O(5) quantum rotors on the kagome bilayer

Each site of the infinite kagome bilayer (one layer directly above the other) has a unit vector n with 5 components, whose squared angular momentum L² has levels l(l + 3). A site has 4 in-plane bonds and 1 interlayer bond.
H = ½ Σ L_i² − (2/3) Σ_in-plane n_i·n_j − (4/3) Σ_interlayer n_i·n_j.
Bound the ground-state energy per site, e.

Bounds are rounded outwards (lower ones down, upper ones up). Gaps come from the printed bounds.

Write the coupling as −2n·γn, where the matrix γ has 1/6 on in-plane bonds and 1/3 on interlayer bonds. Then −1 ≤ γ ≤ 1, and dropping L² gives e ≥ −2. Next give each bond the share |γ_ij| of its ends' kinetic energy. Its ground state is rotation invariant, and there it is |γ_ij| times the pendulum L² − 4 cos θ, with cos θ = n_i·n_j, which is tridiagonal on the zonal harmonics C_l, since cos θ C_l = ((l + 3)C_(l+1) + l C_(l−1))/(2l + 3). Its off-diagonal entries are negative, so putting any positive numbers in place of the C_l bounds it by the least ratio of a row's value to its C_l. Successive ratios C_l/C_(l−1) = 0.183, 0.109, 0.083, 1, 1, … give at least −0.732. The shares add up to ½ per site, so e ≥ −0.366.

Completing a square gives L_i² ≥ div F_i − F_i² for any tangent field F_i. For a matrix B = b(γ), let F_i be the part of (Bn)_i tangent to the sphere, and s = n_i·(Bn)_i. Then L_i² ≥ 4(B_ii − s) + s² − (Bn)_i², and s² − 4s ≥ −4. What is left of H is a quadratic form in unit vectors, which its extreme eigenvalue bounds, so
e ≥ 2 tr b − 2 − ½ max(b² + 4γ),
with the trace taken per site and the maximum over −1 ≤ γ ≤ 1. Closed walks, with steps u = 1/6 and v = 1/3, give tr γ² = 4u² + v² = 2/9, tr γ³ = 4u³ = 1/54, tr γ⁴ = 28u⁴ + 24u²v² + v⁴ = 35/324, tr γ⁵ = 60u⁵ + 40u³v² = 55/1944 and tr γ⁶ = 264u⁶ + 420u⁴v² + 60u²v⁴ + v⁶ = 371/5832, while tr γ = 0.
b = 2.32 − 0.862γ has tr b = 2.32 and b² + 4γ = 5.3824 + 0.00032γ + 0.743044γ² ≤ 6.1258, so e ≥ −0.423.
b = 2.27 − 0.926γ − 0.259γ² has tr b ≈ 2.21244 and b² + 4γ = 5.1529 − 0.20404γ − 0.318384γ² + 0.479668γ³ + 0.067081γ⁴ ≤ 5.1775, so e ≥ −0.164.
b = 2.232 − 0.899γ − 0.238γ² − 0.104γ³ has tr b ≈ 2.17719 and b² + 4γ = 4.981824 − 0.013136γ − 0.254231γ² − 0.036332γ³ + 0.243636γ⁴ + 0.049504γ⁵ + 0.010816γ⁶ ≤ 4.9821, so e ≥ −0.137.
The spherical model's b = √(4.772 − 4γ) has tr b ≥ 2.1330 by Gauss quadrature, so e ≥ −0.120.

From above, independent rotors with |ψ|² = exp(κ cos θ) have ⟨cos θ⟩ = m(κ) = I_(5/2)(κ)/I_(3/2)(κ) and energy ½κm − 2m². No κ that was tried goes below 0. Let h = 4γn. The Jastrow state |ψ|² = exp(½β Σ n·h) has, by parts, the energy (½β − ½)⟨n·h⟩. Take β = 0.46. Given the neighbours, n·h has the mean |h|m(β|h|). As m(x)/x falls, |h| ≤ 4, and ⟨h²⟩ ≥ 32/9 by Griffiths' inequality, ⟨n·h⟩ ≥ (8/9)m(1.84) ≥ 0.2995, and e ≤ −0.080. Let |ψ|² be the distribution of the directions of Gaussian vectors, each component with covariance R = (4 + 2 − 4γ)^(−1/2). Their correlation ρ ≥ 0.06993 and 0.1246 across bonds gives ⟨n_i·n_j⟩ = (128/(45π))ρ ₂F₁(½, ½; 7/2; ρ²) ≥ 0.06333 and 0.1129. The kinetic energy is ⅛ of the Fisher information under rotations, which forgetting the lengths can't raise. So it is at most (5/2)(R_ii (R⁻¹)_ii − 1) ≤ 0.08330, and e ≤ 0.08330 − 4/3 × 0.06333 − 2/3 × 0.1129 ≤ −0.076.

The table collects the lower bounds, by the degree of b. Gaps to −0.080 are relative to the best trial state's |e|, 0.080.
method | e ≥ | gap | seconds
single bonds | −0.366 | 358% | –
degree 1 | −0.423 | 429% | 0.003
degree 2 | −0.164 | 105% | 0.01
degree 3 | −0.137 | 71% | 0.01
degree 5 | −0.123 | 54% | 0.01
degree 8 | −0.120 | 50% | 0.03
square root | −0.120 | 50% | 0.2
So −0.120 ≤ e ≤ −0.080. Second-order perturbation theory gives −(2 × 4/9 + 1/2 × 16/9)/20 ≈ −0.089, which isn't excluded. Spin waves give −2 + 2 × 1.923 ≈ 1.85, above a trial state.

With the coupling scaled, and the better lower bound's gap relative to the size of the upper bound:
factor | e ≥ (bonds) | e ≥ (square root) | e ≤ | state | gap
1/8 | −0.00626 | −0.00175 | −0.00138 | Jastrow | 27%
1/4 | −0.02486 | −0.00704 | −0.00551 | Jastrow | 28%
1/2 | −0.0975 | −0.0286 | −0.0216 | Jastrow | 32%
2 | −1.233 | −0.561 | −0.336 | Gaussian | 67%
4 | −3.59 | −2.31 | −1.81 | product | 28%
16 | −21.96 | −18.62 | −17.77 | product | 4.8%